Hydrogen in a hard sphere with a field gradient and a magnetic field

In atomic units and without spin, H = ½(p + A)² − 1/r + 0.06(2z² − x² − y²), with A = 0.25(−y, x, 0), in the continuum ball r < 4, with ψ = 0 at its wall. Enclose E, the lowest level with L_z = 0 and even parity in z. Levels are counted within that sector.

Bounds are rounded outwards (lower ones and floors down, upper ones up). Gaps come from the printed numbers.

Split off U = 0.06(2z² − x² − y²) + 0.03125(x² + y²), which is at least −0.96 in the ball. The rest, including 0.25L_z, separates, and local energies bound its first levels:
level | orbital | at least | with U = −0.96
1 | 1s | −0.4833 | −1.4433
2 | 2s | 0.4202 | −0.5398
3 | 3d | 0.6213 | −0.3387
4 | 5g | 1.7299 | 0.7699

Try f = (4 − r)Y(0, 0), where Y(ℓ, m) are normalized spherical harmonics with Condon–Shortley signs.
  (2z² − x² − y²)Y(0, 0) = r²[(2√5/5)Y(2, 0)], and ⟨r²⟩ = 32/7.
  (x² + y²)Y(0, 0) = r²[(2/3)Y(0, 0) − (2√5/15)Y(2, 0)], and ⟨r²⟩ = 32/7.
With ⟨½p²⟩ = 5/16 and ⟨1/r⟩ = 5/8, E ≤ 0.3125 − 0.625 + 2/21 ≤ −0.2172, and the variance is 0.2786. Temple's bound E ≥ ⟨H⟩ − variance/(ρ − ⟨H⟩) needs a floor ρ under level 2 but above ⟨H⟩, and −0.5398 is too low.

To raise it, replace U by sU − 0.96(1 − s), so that every level rises with s. A floor ρ for one level then stays valid at larger s. There, each negative root of (H − ρ)v = μ(H − ρ)²v in a basis gives a floor ρ + 1/μ for one of the levels below (Lehmann). With 56 polynomials, and each s chosen beforehand from their Ritz values:
s | floor used | new floors, from level 1 | seconds, given the matrices
0.8 | 0.7699 for level 4 | −0.6475, 0.2207, 0.7372 | 0.004
1 | 0.7372 for level 3 | −0.4510, 0.3993 | 0.004
With ρ = 0.3993 as the floor for level 2, the single function f gives E ≥ −0.21726 − 0.2786/0.6166 ≥ −0.67. Four orthogonal functions, each normalized, do better:
function | row of H | row of H² | coefficient
(4 − r)Y(0, 0) | −0.217, 0.394, 0.245, 0 | 0.3258, 0.1562, 0.3232, 0.2277 | 15
(4 − r)(r − 2)Y(0, 0) | 0.394, 0.549, 0.259, 0.179 | 0.1562, 1.2799, 0.7515, 1.0230 | −1
r²(4 − r)Y(2, 0) | 0.245, 0.259, 1.150, 0.643 | 0.3232, 0.7515, 2.3298, 4.3215 | −4
r²(4 − r)(r − 14/5)Y(2, 0) | 0, 0.179, 0.643, 2.909 | 0.2277, 1.0230, 4.3215, 16.2992 | 1
That mixture has ⟨H⟩ ≈ −71.617/243 ≈ −0.295, ⟨H²⟩ ≈ 60.9159/243 ≈ 0.2507 and variance 0.164, so −0.54 ≤ E ≤ −0.29.

Lehmann's lower bound is Temple's for the best mixture. Here it and Ritz's upper bound use polynomials in r, x, y and z that vanish at the wall, and Δ ≈ 0.850 is the distance to level 2.
degree | functions | Lehmann from 0.3993 | Ritz | gap/Δ | seconds, given the matrices
1 | 1 | −0.67 | −0.21 | 0.54 | 0.004
2 | 2 | −0.60 | −0.38 | 0.26 | 0.005
3 | 4 | −0.502 | −0.442 | 0.071 | 0.005
4 | 6 | −0.4551 | −0.4502 | 0.0058 | 0.005
5 | 9 | −0.45122 | −0.45089 | 3.9e-4 | 0.004
7 | 16 | −0.4509697 | −0.4509649 | 5.6e-6 | 0.004
9 | 25 | −0.450965752 | −0.450965689 | 7.4e-8 | 0.006
The first floor, −0.5398, is below E itself.

The best function has ⟨2z² − x² − y²⟩ ≈ −0.514 (f has 0) and ⟨x² + y²⟩ ≈ 1.65 (f has 3.05), and its largest weights are 0.9900 on Y(0, 0), 0.0098 on Y(2, 0), 1.0e-4 on Y(4, 0) and 6.7e-7 on Y(6, 0) (uncertified).

Scaling the applied fields:
factor | steps in s | level 2's floor before | after | lower | upper
0.1 | 1 | 0.3242 | 0.4170 | −0.483040 | −0.483039
0.3 | 1 | 0.1322 | 0.4022 | −0.480997 | −0.480996
0.7 | 1 | −0.2518 | 0.3851 | −0.468720 | −0.468719
1 | 2 | −0.5398 | 0.3993 | −0.450966 | −0.450965
1.3 | 2 | −0.8278 | 0.3803 | −0.425474 | −0.425472